Euler–Rayleigh sums for a confined well in five dimensions

(a) A particle in five dimensions is kept in r < 1, with ψ = 0 at r = 1. It has H = p² − λv, with ħ = 1 and v = 1 + r³. Enclose the coupling λ₁ above which it has a negative level. Also bound the next such coupling λ₂ with the same symmetry.
(b) As in (a), with v = 1 + 2r³.
(c) As in (a), with v = 1 + 3r³.

Bounds are rounded outwards (lower ones down, upper ones up). Gaps and percentages come from the rounded numbers as printed.

(a) The lowest state f is radial. Here ∇²f = f″ + 4f′/r, with weight r⁴. The wall sets f(1) = 0. The regular solution of −∇²f = λvf is Σ(−λ)ᵏfₖ, with f₀ = 1, and each rⁿ in vfₖ puts rⁿ⁺²/((n + 2)(n + 5)) into fₖ₊₁. With cₖ = fₖ(1), Σ(−λ)ᵏcₖ is entire of order ½ and equals Π(1 − λ/λⱼ). Newton's identities give sₖ = Σλⱼ⁻ᵏ, and sₖ^(−1/k) < λ₁ < sₖ₋₁/sₖ.

Order 1:
  f₁ = r²/10 + r⁵/40
  c₁ = 1/10 + 1/40 = 1/8
  s₁ = c₁ = 1/8
so λ₁ ≥ 8.

Order 2:
  f₂ = r⁴/280 + r⁷/560 + r¹⁰/5200
  c₂ = 1/280 + 1/560 + 1/5200 = 101/18200
  s₂ = c₁s₁ − 2c₂ = 1/64 − 101/9100 = 659/145600
so λ₁ ≥ 14.8 and λ₁ ≤ 27.7.

Order 3:
  f₃ = r⁶/15120 + r⁹/20160 + r¹²/91000 + r¹⁵/1404000
  c₃ = 1/15120 + 1/20160 + 1/91000 + 1/1404000 = 167/1310400
  s₃ = c₁s₂ − c₂s₁ + 3c₃ = 659/1164800 − 101/145600 + 167/436800 = 127/499200
so λ₁ ≥ 15.78 and λ₁ ≤ 17.8.

So 15.78 ≤ λ₁ ≤ 17.80, a gap of 13% of λ₁ itself. Numerically (uncertified) λ₁ ≈ 16.006. On the same scale the lower bounds 8.00, 14.80 and 15.78 miss it by 50%, 7.5% and 1.4%, and the upper bounds 27.70 and 17.80 by 73% and 11%.

Removing the first term from s₂, which works best, gives λ₂ ≥ (659/145600 − 1/17.8²)^(−1/2) ≥ 27, against about 48.0 (uncertified).

(b) Order 1:
  f₁ = r²/10 + r⁵/20
  c₁ = 1/10 + 1/20 = 3/20
  s₁ = c₁ = 3/20
so λ₁ ≥ 6.66.

Order 2:
  f₂ = r⁴/280 + r⁷/280 + r¹⁰/1300
  c₂ = 1/280 + 1/280 + 1/1300 = 18/2275
  s₂ = c₁s₁ − 2c₂ = 9/400 − 36/2275 = 243/36400
so λ₁ ≥ 12.23 and λ₁ ≤ 22.47.

Order 3:
  f₃ = r⁶/15120 + r⁹/10080 + r¹²/22750 + r¹⁵/175500
  c₃ = 1/15120 + 1/10080 + 1/22750 + 1/175500 = 2113/9828000
  s₃ = c₁s₂ − c₂s₁ + 3c₃ = 729/728000 − 27/22750 + 2113/3276000 = 3011/6552000
so λ₁ ≥ 12.95 and λ₁ ≤ 14.53.

So 12.95 ≤ λ₁ ≤ 14.53, a gap of 12% of λ₁ itself. Numerically (uncertified) λ₁ ≈ 13.128. On the same scale the lower bounds 6.66, 12.23 and 12.95 miss it by 49%, 6.8% and 1.4%, and the upper bounds 22.47 and 14.53 by 71% and 11%.

Removing the first term from s₂, which works best, gives λ₂ ≥ (243/36400 − 1/14.53²)^(−1/2) ≥ 22.7, against about 40.5 (uncertified).

(c) Order 1:
  f₁ = r²/10 + 3r⁵/40
  c₁ = 1/10 + 3/40 = 7/40
  s₁ = c₁ = 7/40
so λ₁ ≥ 5.71.

Order 2:
  f₂ = r⁴/280 + 3r⁷/560 + 9r¹⁰/5200
  c₂ = 1/280 + 3/560 + 9/5200 = 97/9100
  s₂ = c₁s₁ − 2c₂ = 49/1600 − 97/4550 = 271/29120
so λ₁ ≥ 10.36 and λ₁ ≤ 18.81.

Order 3:
  f₃ = r⁶/15120 + r⁹/6720 + 9r¹²/91000 + r¹⁵/52000
  c₃ = 1/15120 + 1/6720 + 9/91000 + 1/52000 = 6547/19656000
  s₃ = c₁s₂ − c₂s₁ + 3c₃ = 271/166400 − 97/52000 + 6547/6552000 = 7993/10483200
so λ₁ ≥ 10.94 and λ₁ ≤ 12.21.

So 10.94 ≤ λ₁ ≤ 12.21, a gap of 11% of λ₁ itself. Numerically (uncertified) λ₁ ≈ 11.078. On the same scale the lower bounds 5.71, 10.36 and 10.94 miss it by 48%, 6.5% and 1.2%, and the upper bounds 18.81 and 12.21 by 70% and 10%.

Removing the first term from s₂, which works best, gives λ₂ ≥ (271/29120 − 1/12.21²)^(−1/2) ≥ 19.6, against about 35.1 (uncertified).